Bounds along a uniform stretch of Be₂Li⁹⁺ (line)

Two electrons move in the continuum around fixed nuclei: Be(1), Li and Be(2) lie on a line in that order, with spacing R. In atomic units Ĥ = h₁ + h₂ + 1/r₁₂ + 32/R, with h = −∇²/2 − 4/r_Be(1) − 3/r_Li − 4/r_Be(2), and the last term of Ĥ is the Coulomb energy among the centres. The point group is D∞h, of whose rotations about the z axis only multiples of 45° are used to sort the states. Enclose the lowest singlet and triplet at R = 0.5, 0.8 and 1.25, and the two-electron levels between those sizes.

Bounds are rounded outwards (lower ones down, upper ones up), with a²L rounded down and the tangents' coefficients up. Gaps come from the printed numbers.

Certified lower bounds on the lowest few levels of h are:

R | 1σg | 1σu | 2σg | 1πu
0.5 | −20.730 | −16.768 | −10.664 | −10.058
0.8 | −15.543 | −14.241 | −11.496 | −8.143
1.25 | −12.202 | −12.056 | −10.538 | −6.410

The electrons' repulsion is positive, so filling those levels gives a lower bound, called bare. Bazley's bound restores part of the repulsion, by the Cauchy–Schwarz inequality 1/r₁₂ ≥ (Q r₁₂ Q)⁻¹ on a set Q of orbital pairs. Correlated Gaussians give the upper bound. If that lies below Bazley's bound ρ on the next level of the same symmetry (or a later one, if several are treated together), their residual, weighted by the inverse kinetic energy, gives a third lower bound (Temple and Lehmann). The lowest singlet has no node and so is totally symmetric, while for other spins the lower bounds are taken over every symmetry and Gaussians are tried in the likeliest. The leading configurations' weights are uncertified. These first tables omit the Coulomb energy among the centres, and give in brackets the gap to the upper bound as a share of the trial function's mean electron repulsion W.

R | lowest singlet found | W | bare | Bazley | ρ | best enclosure
0.5 | ¹Σg⁺ (1σg)² 99% | 2.050 | −41.460 | −39.403 (5.3%) | −31.8 | [−39.2943461, −39.2943238] (0.0011%)
0.8 | ¹Σg⁺ (1σg)² 94%, (1σu)² 4% | 1.260 | −31.086 | −29.706 (5.1%) | −27.089 | [−29.6419569, −29.6418689] (0.0070%)
1.25 | ¹Σg⁺ (1σg)² 59%, (1σu)² 39% | 0.459 | −24.404 | −23.824 (1.7%) | −22.514 | [−23.8162151, −23.8161552] (0.013%)

R | lowest triplet found | W | bare | Bazley | ρ | best enclosure
0.5 | ³Σu⁺ 1σg 1σu over 99% | 1.294 | −37.498 | −36.196 (1.2%) | −26.438 | [−36.1806391, −36.1806272] (0.00092%)
0.8 | ³Σu⁺ 1σg 1σu over 99% | 0.834 | −29.784 | −28.934 (2.3%) | −24.747 | [−28.9151608, −28.9151369] (0.0029%)
1.25 | ³Σu⁺ 1σg 1σu over 99% | 0.443 | −24.258 | −23.809 (1.4%) | −21.831 | [−23.8029776, −23.8029508] (0.0060%)

R | triplet − singlet with Bazley's bounds | with the best
0.5 | [3.0983238, 3.2223728] | [3.1136847, 3.1137189]
0.8 | [0.7078689, 0.7908631] | [0.7267081, 0.7268200]
1.25 | [0.0071552, 0.0210492] | [0.0131776, 0.0132643]

Scaling lengths by R turns R²Ĥ into a kinetic energy plus R times a fixed potential, so for the total energy R²E is concave. At each size a, adding the centres' unrounded energy gives totals L ≤ E ≤ U. Chords of a²L bound R²E from below, and the trial function, of kinetic energy T, gives the tangent a²T + a(U − T)R from above. U is raised by 0.0001, which covers the rounding of T for R ≥ a/2.

a | singlet [L, U] | T | a²L | tangent | halfway to the next size
0.5 | [24.7056, 24.7058] | 15.7740 | 6.1764 | 3.9435 + 4.4659R | E(0.65) ∈ [15.1, 16.3]
0.8 | [10.3580, 10.3583] | 12.4321 | 6.6291 | 7.9566 − 1.6590R | E(1.025) ∈ [4.4, 6.0]
1.25 | [1.7837, 1.7840] | 14.9418 | 2.7870 | 23.3466 − 16.4472R | —

a | triplet [L, U] | T | a²L | tangent | halfway to the next size
0.5 | [27.8193, 27.8195] | 19.7419 | 6.9548 | 4.9355 + 4.0388R | E(0.65) ∈ [16.6, 17.9]
0.8 | [11.0848, 11.0850] | 14.9892 | 7.0942 | 9.5931 − 3.1233R | E(1.025) ∈ [4.7, 6.1]
1.25 | [1.7970, 1.7972] | 15.1302 | 2.8078 | 23.6410 − 16.6662R | —